Temple's inequality by Wick ordering in two dimensions

(a) A particle in two dimensions has H = −∇² + V with V = x⁴ + x²y²/2 + y⁴ (ħ²/2m = 1). E₀ is its lowest energy. Enclose E₀ from the mean and variance of H in a Gaussian.
(b) As in (a), with V = x⁴ + x²y²/2 + y⁴ + x².
(c) As in (a), with V = x⁴ + x²y²/2 + y⁴ + 4x².

Bounds are rounded outwards (lower ones down, upper ones up), and energy variances are rounded up. Gaps and percentages come from the rounded numbers as printed.

(a) The ground state is unchanged by every reversal of coordinates that keeps V; let E₁ be the next such level. With V₀ = 9x²/4 + 9y²/4,
  V − V₀ = (x² + y²/4 − 9/8)² + (15/16)(y² − 9/10)² − 81/40
V₀'s first such excited state is the one that grows as x² times its Gaussian, at 3/2 + 3/2 + 3 + 3 = 9, so E₁ ≥ 9 − 81/40 > 69/10 = ρ. If E₁ ≥ ρ, then (H − E₀)(H − ρ) ≥ 0, so a state of mean energy η < ρ and variance σ² gives Temple's bounds η − σ²/(ρ − η) ≤ E₀ ≤ η.

If a Gaussian φ² gives x the variance α, the Wick powers :x²: = x² − α, :x³: = x³ − 3αx and :x⁴: = x⁴ − 6αx² + 3α² are orthogonal, with ⟨(:xⁿ:)²⟩ = n!αⁿ. Mixed powers are their products. In them, the constant term of Hφ/φ is η and the rest gives σ².

Take φ = e^(−x² − y²), with variances (1/4, 1/4). Then
  Hφ/φ = x⁴ + x²y²/2 + y⁴ − 4x² − 4y² + 4
    = :x⁴: + (1/2):x²y²: + :y⁴: − (19/8):x²: − (19/8):y²: + 77/32
  σ² = (3/32) + (1/2)²(1/64) + (3/32) + (19/8)²(1/8) + (19/8)²(1/8) ≤ 1.61
with 44% of that from :x²:. So η = 77/32 and E₀ ≥ 77/32 − 1.61/(69/10 − 77/32) > 2.047.

Take φ = e^(−3x²/4 − 3y²/4), with variances (1/3, 1/3). Then
  Hφ/φ = x⁴ + x²y²/2 + y⁴ − 9x²/4 − 9y²/4 + 3
    = :x⁴: + (1/2):x²y²: + :y⁴: − (1/12):x²: − (1/12):y²: + 20/9
  σ² = (8/27) + (1/2)²(4/81) + (8/27) + (1/12)²(2/9) + (1/12)²(2/9) ≤ 0.609
with 49% of that from :x⁴:. So η = 20/9 and E₀ ≥ 20/9 − 0.609/(69/10 − 20/9) > 2.092.

So 2.092 ≤ E₀ ≤ 2.223, a gap of 6.0% of the zero-point energy. Numerically (uncertified) E₀ ≈ 2.1833. On the same scale the lower bounds 2.047 and 2.092 miss it by 6.2% and 4.2%, and the upper bounds 2.407 and 2.223 by 10% and 1.8%.

(b) With V₀ = 9x²/4 + 9y²/4,
  V − V₀ = (x² + y²/4 − 5/8)² + (15/16)(y² − 31/30)² − 167/120
V₀'s first such excited state is the one that grows as x² times its Gaussian, at 3/2 + 3/2 + 3 + 3 = 9, so E₁ ≥ 9 − 167/120 > 38/5 = ρ.

Take φ = e^(−x² − y²), with variances (1/4, 1/4). Then
  Hφ/φ = x⁴ + x²y²/2 + y⁴ − 3x² − 4y² + 4
    = :x⁴: + (1/2):x²y²: + :y⁴: − (11/8):x²: − (19/8):y²: + 85/32
  σ² = (3/32) + (1/2)²(1/64) + (3/32) + (11/8)²(1/8) + (19/8)²(1/8) ≤ 1.14
with 62% of that from :y²:. So η = 85/32 and E₀ ≥ 85/32 − 1.14/(38/5 − 85/32) > 2.425.

Take φ = e^(−5x²/6 − 5y²/6), with variances (3/10, 3/10). Then
  Hφ/φ = x⁴ + x²y²/2 + y⁴ − 16x²/9 − 25y²/9 + 10/3
    = :x⁴: + (1/2):x²y²: + :y⁴: + (31/180):x²: − (149/180):y²: + 1531/600
  σ² = (243/1250) + (1/2)²(81/2500) + (243/1250) + (31/180)²(9/50) + (149/180)²(9/50) ≤ 0.526
with 37% of that from :x⁴:. So η = 1531/600 and E₀ ≥ 1531/600 − 0.526/(38/5 − 1531/600) > 2.447.

So 2.447 ≤ E₀ ≤ 2.552, a gap of 4.2% of the zero-point energy. Numerically (uncertified) E₀ ≈ 2.5060. On the same scale the lower bounds 2.425 and 2.447 miss it by 3.2% and 2.4%, and the upper bounds 2.657 and 2.552 by 6.0% and 1.8%.

(c) With V₀ = 4x² + 9y²/4,
  V − V₀ = (x² + y²/4)² + (15/16)(y² − 6/5)² − 27/20
V₀'s first such excited state is the one that grows as y² times its Gaussian, at 2 + 3/2 + 3 + 3 = 19/2, so E₁ ≥ 19/2 − 27/20 > 81/10 = ρ.

Take φ = e^(−x² − y²), with variances (1/4, 1/4). Then
  Hφ/φ = x⁴ + x²y²/2 + y⁴ − 4y² + 4
    = :x⁴: + (1/2):x²y²: + :y⁴: + (13/8):x²: − (19/8):y²: + 109/32
  σ² = (3/32) + (1/2)²(1/64) + (3/32) + (13/8)²(1/8) + (19/8)²(1/8) ≤ 1.23
with 57% of that from :y²:. So η = 109/32 and E₀ ≥ 109/32 − 1.23/(81/10 − 109/32) > 3.144.

Take φ = e^(−5x²/4 − 3y²/4), with variances (1/5, 1/3). Then
  Hφ/φ = x⁴ + x²y²/2 + y⁴ − 9x²/4 − 9y²/4 + 4
    = :x⁴: + (1/2):x²y²: + :y⁴: − (53/60):x²: − (3/20):y²: + 493/150
  σ² = (24/625) + (1/2)²(4/225) + (8/27) + (53/60)²(2/25) + (3/20)²(2/9) ≤ 0.407
with 73% of that from :y⁴:. So η = 493/150 and E₀ ≥ 493/150 − 0.407/(81/10 − 493/150) > 3.202.

So 3.202 ≤ E₀ ≤ 3.287, a gap of 2.6% of the zero-point energy. Numerically (uncertified) E₀ ≈ 3.2577. On the same scale the lower bounds 3.144 and 3.202 miss it by 3.5% and 1.7%, and the upper bounds 3.407 and 3.287 by 4.6% and 0.90%.